A ladder of bounds on the lowest ¹Σ⁺, ³Σ⁺ and ³Π levels of He₂H₂⁴⁺ (line, R = 1.5 bohr)

Two electrons move in the continuum around fixed nuclei: He(1), H(1), He(2) and H(2) lie on a line in that order, with spacing R, where R = 1.5. In atomic units Ĥ = h₁ + h₂ + 1/r₁₂, with h = −∇²/2 − 2/r_He(1) − 1/r_H(1) − 2/r_He(2) − 1/r_H(2). Energies omit the nuclear repulsion, 3·2/1.5 + 1/3 + 4/3 + 2/4.5 ≈ 6.111. The point group is C∞v, of whose rotations about the z axis only multiples of 45° are used to sort the states. In each of the sectors ¹Σ⁺ (totally symmetric), ³Σ⁺ and ³Π (transforming like x), the levels are E₀ ≤ E₁ ≤ …, with each multiplet counted once. Enclose E₀.

Bounds are rounded outwards (lower ones and ρ down, upper ones up). Percentage gaps come from the printed numbers.

The simplest bound unites the centres. With the hydrogen-like g_A = −∇²/2 − 6/r_A, h = (1/3)g_He(1) + (1/6)g_H(1) + (1/3)g_He(2) + (1/6)g_H(2), so dropping the repulsion and filling each g's shells gives at least −36 for singlets (1s²) and −22.5 for triplets (1s 2s). The states of h below −0.89 are counted by the eigenvalues above 1 of its Birman–Schwinger kernel. Expanding that in 2024 Sturmians, with a bound on the rest, shows that eigenvalue number 27 is at most 0.973, so there are only 26: 10×σ + 5×π + 2×δ + φ. Gaussian orbitals |i⟩ approximate those, and δ + 5×σ + 3×π more allow for correlation. Bounds on their residuals prove h ≥ Σ eᵢ|i⟩⟨i| − 0.89(1 − P), where P projects on all 39. These are the main ones used below, with their radius about the centre of charge, their mean inverse distance from each kind of centre (which shows where they sit) and their e:

orbital | √⟨r²⟩ | ⟨1/r_He(1)⟩ | ⟨1/r_H(1)⟩ | ⟨1/r_He(2)⟩ | ⟨1/r_H(2)⟩ | e
1σ | 1.26 | 0.40 | 0.78 | 1.87 | 0.62 | −4.043
2σ | 1.94 | 1.77 | 0.79 | 0.50 | 0.28 | −3.633
3σ | 1.70 | 0.80 | 1.11 | 0.72 | 0.54 | −2.693
4σ | 2.52 | 0.37 | 0.50 | 0.82 | 1.06 | −2.125
1π | 1.9 | 0.43 | 0.62 | 0.62 | 0.40 | −2.123
2π | 2.5 | 0.52 | 0.50 | 0.48 | 0.38 | −1.721

¹Σ⁺ has 15·16/2 (σ⊗σ) + 8·9/2 (π⊗π) + 3·4/2 (δ⊗δ) + 1·2/2 (φ⊗φ) = 163 configurations. ³Σ⁺ has 15·14/2 (σ⊗σ) + 8·7/2 (π⊗π) + 3·2/2 (δ⊗δ) = 136 configurations. ³Π has 15·8 (σ⊗π) + 8·3 (π⊗δ) + 3·1 (δ⊗φ) = 147 configurations. Without repulsion a configuration has its bare energy, the sum of its e. A state with an electron outside P is only known to lie above −4.043 − 0.89 = −4.933, a ceiling on every bound from these orbitals. Bazley's projection restores part of the repulsion: by Cauchy–Schwarz, 1/r₁₂ is at least the operator that is (Q r₁₂ Q)⁻¹ on a set Q of configurations and 0 elsewhere, so that replacement lowers every level.

Alone in Q, a configuration is lifted by 1/⟨r₁₂⟩, which is less than its true ⟨1/r₁₂⟩, while the others stay at their bare energies. The lowest few are:

sector | configuration | bare | ⟨r₁₂⟩ | bare + 1/⟨r₁₂⟩ | ⟨1/r₁₂⟩
¹Σ⁺ | (1σ)² | −4.043 − 4.043 = −8.086 | 1.240 | −7.28 | 1.15
¹Σ⁺ | 1σ 2σ | −4.043 − 3.633 = −7.676 | 2.441 | −7.27 | 0.577
¹Σ⁺ | (2σ)² | −3.633 − 3.633 = −7.266 | 1.409 | −6.56 | 1.08
¹Σ⁺ | 1σ 3σ | −4.043 − 2.693 = −6.736 | 1.833 | −6.19 | 0.787
³Σ⁺ | 1σ 2σ | −4.043 − 3.633 = −7.676 | 2.809 | −7.32 | 0.391
³Σ⁺ | 1σ 3σ | −4.043 − 2.693 = −6.736 | 2.082 | −6.26 | 0.568
³Σ⁺ | 2σ 3σ | −3.633 − 2.693 = −6.326 | 2.441 | −5.92 | 0.516
³Σ⁺ | 1σ 4σ | −4.043 − 2.125 = −6.168 | 2.164 | −5.71 | 0.545
³Π | 1σ 1π | −4.043 − 2.123 = −6.166 | 2.177 | −5.71 | 0.543
³Π | 1σ 2π | −4.043 − 1.721 = −5.764 | 2.682 | −5.39 | 0.448
³Π | 2σ 1π | −3.633 − 2.123 = −5.756 | 2.641 | −5.38 | 0.442
³Π | 2σ 2π | −3.633 − 1.721 = −5.354 | 2.749 | −4.99 | 0.462

With Q made of all configurations of the lowest orbitals (24 s in all), each sector's first two levels are bounded as follows:

orbitals | size of Q in ¹Σ⁺ | E₀ ≥ | E₁ ≥ | size of Q in ³Σ⁺ | E₀ ≥ | E₁ ≥ | size of Q in ³Π | E₀ ≥ | E₁ ≥
1 | 1 | −7.676 | −7.280 | 0 | −7.676 | −6.736 | 0 | −6.166 | −5.764
2 | 3 | −7.383 | −7.080 | 1 | −7.321 | −6.736 | 0 | −6.166 | −5.764
3 | 6 | −7.373 | −7.064 | 3 | −7.307 | −6.244 | 0 | −6.166 | −5.764
4 | 10 | −7.371 | −7.033 | 6 | −7.305 | −6.232 | 0 | −6.166 | −5.764
8 | 13 | −7.368 | −7.028 | 7 | −7.304 | −6.231 | 8 | −5.702 | −5.402
12 | 25 | −7.365 | −7.025 | 16 | −7.303 | −6.231 | 14 | −5.698 | −5.401
18 | 47 | −7.362 | −7.016 | 34 | −7.302 | −6.217 | 36 | −5.689 | −5.394
26 | 74 | −7.362 | −7.014 | 56 | −7.301 | −6.214 | 62 | −5.688 | −5.390
32 | 106 | −7.360 | −7.007 | 84 | −7.299 | −6.207 | 93 | −5.682 | −5.387
39 | 163 | −7.353 | −6.969 | 136 | −7.299 | −6.199 | 147 | −5.676 | −5.383

For a normalized ψ of K symmetrized correlated Gaussians, λ = ⟨Ĥ⟩ is an upper bound and r = (Ĥ − λ)ψ is the residual. If λ < ρ ≤ E₁, then (Ĥ − E₀)(Ĥ − ρ) ≥ 0, which gives Temple's E₀ ≥ λ − ‖r‖²/(ρ − λ). Even with half its kinetic energy, h is certified to stay above −7. So with T the electrons' kinetic energy and any s > 0, Ĥ + c ≥ (T + s)/2 for c = 14 + s/2. Dividing the product by Ĥ + c discounts the residual's short wavelengths, and gives the weighted bound E₀ ≥ λ − μ(ρ + c)/(ρ − λ) for a certified μ ≥ 2⟨r|(T + s)⁻¹|r⟩. Both norms are rounded up far enough to cover the rounding of λ.

¹Σ⁺ has ρ = −6.969, s = 2 and c = 15:

K | λ | ‖r‖² | μ | Temple's bound | weighted bound | seconds
4 | −7.184 | 7.88 | 0.230 | −43.9 | −15.776 | 0.08
8 | −7.277 | 5.88 | 0.107 | −26.4 | −10.067 | 0.2
16 | −7.321 | 4.01 | 0.0379 | −18.8 | −8.186 | 0.4
32 | −7.337 | 2.10 | 0.00978 | −13.05 | −7.551 | 0.9
64 | −7.3404 | 1.03 | 0.00164 | −10.12 | −7.3759 | 2.4
128 | −7.34104 | 0.440 | 0.000175 | −8.53 | −7.34482 | 8.1
256 | −7.341107 | 0.191 | 1.53×10⁻⁵ | −7.855 | −7.341438 | 30

In the last row ρ − λ = 0.372107, so the weighted bound subtracts 1.53×10⁻⁵·8.031/0.372107 ≤ 0.000331.

³Σ⁺ has ρ = −6.199, s = 2 and c = 15:

K | λ | ‖r‖² | μ | Temple's bound | weighted bound | seconds
4 | −7.171 | 7.91 | 0.210 | −15.31 | −9.073 | 0.09
8 | −7.252 | 6.23 | 0.0787 | −13.17 | −7.910 | 0.2
16 | −7.282 | 3.40 | 0.0219 | −10.43 | −7.460 | 0.4
32 | −7.2908 | 1.79 | 0.00430 | −8.94 | −7.3255 | 1.1
64 | −7.29243 | 0.852 | 0.000675 | −8.072 | −7.29787 | 2.7
128 | −7.292658 | 0.313 | 6.49×10⁻⁵ | −7.579 | −7.293181 | 8.3
256 | −7.2926793 | 0.130 | 6.73×10⁻⁶ | −7.412 | −7.2927335 | 30

In the last row ρ − λ = 1.0936793, so the weighted bound subtracts 6.73×10⁻⁶·8.801/1.0936793 ≤ 0.0000542.

³Π has ρ = −5.383, s = 5 and c = 16.5 (its Gaussians also reach ³Φ, which Bazley's bound puts above −4.933):

K | λ | ‖r‖² | μ | Temple's bound | weighted bound | seconds
4 | −5.570 | 3.19 | 0.0746 | −22.7 | −10.005 | 0.1
8 | −5.630 | 2.40 | 0.0437 | −15.35 | −7.597 | 0.2
16 | −5.657 | 1.96 | 0.0173 | −12.82 | −6.359 | 0.6
32 | −5.665 | 1.09 | 0.00488 | −9.54 | −5.858 | 1.4
64 | −5.6681 | 0.557 | 0.00103 | −7.63 | −5.7083 | 4.0
128 | −5.66855 | 0.249 | 0.000197 | −6.541 | −5.67622 | 13
256 | −5.66862 | 0.121 | 3.99×10⁻⁵ | −6.093 | −5.67018 | 51

In the last row ρ − λ = 0.28562, so the weighted bound subtracts 3.99×10⁻⁵·11.117/0.28562 ≤ 0.00156.

Here are the lower bounds together. In brackets is each one's gap to the best upper bound, relative to the ionization energy (the ion's ground energy, from a separate trial function, less this level's upper bound: −4.041 + 7.341 = 3.300 for ¹Σ⁺, −4.041 + 7.292 = 3.251 for ³Σ⁺, −4.041 + 5.668 = 1.627 for ³Π).

method | ¹Σ⁺ | ³Σ⁺ | ³Π
united centres | −36 (868%) | −22.5 (468%) | −22.5 (1035%)
bare | −8.086 (23%) | −7.676 (12%) | −6.166 (31%)
Bazley, one configuration | −7.676 (10%) | −7.321 (0.87%) | −5.764 (5.9%)
Bazley, 39 orbitals | −7.353 (0.36%) | −7.299 (0.19%) | −5.676 (0.45%)
Temple | −7.855 (16%) | −7.412 (3.7%) | −6.093 (26%)
weighted | −7.341438 (0.010%) | −7.2927335 (0.0017%) | −5.67018 (0.096%)
E₀ ∈ | [−7.341438, −7.341107] | [−7.2927335, −7.2926793] | [−5.67018, −5.66862]

³Σ⁺ − ¹Σ⁺ is in [0.0483735, 0.0487587], and the first row whose bound on ³Σ⁺ proves that order is "Bazley, one configuration". ³Π − ¹Σ⁺ is in [1.670927, 1.672818], and the first row whose bound on ³Π proves that order is "bare". Adding at least 6.111 for the centres puts ¹Σ⁺ above −1.231, at least 2.769 above separated ground-state He⁺ + He⁺ + H⁺ + H⁺ (−2 − 2 = −4). Adding at least 6.111 for the centres puts ³Σ⁺ above −1.182, at least 2.818 above separated ground-state He⁺ + He⁺ + H⁺ + H⁺. The lowest triplet is ³Σ⁺, as the same methods give ³Π ≥ −5.67018, ³Δ ≥ −5.042 and at least −4.933 in every other sector. The last trial functions have these means, which are not bounds (Σ runs over the electrons, and equivalent centres are averaged):

state | kinetic energy | r₁₂ | 1/r₁₂ | Σ1/r_He(1) | Σ1/r_H(1) | Σ1/r_He(2) | Σ1/r_H(2)
¹Σ⁺ | 3.639 | 2.70 | 0.442 | 2.041 | 1.584 | 2.414 | 0.927
³Σ⁺ | 3.957 | 2.93 | 0.369 | 2.243 | 1.491 | 2.365 | 0.912
³Π | 2.669 | 2.59 | 0.449 | 0.919 | 1.361 | 2.316 | 0.956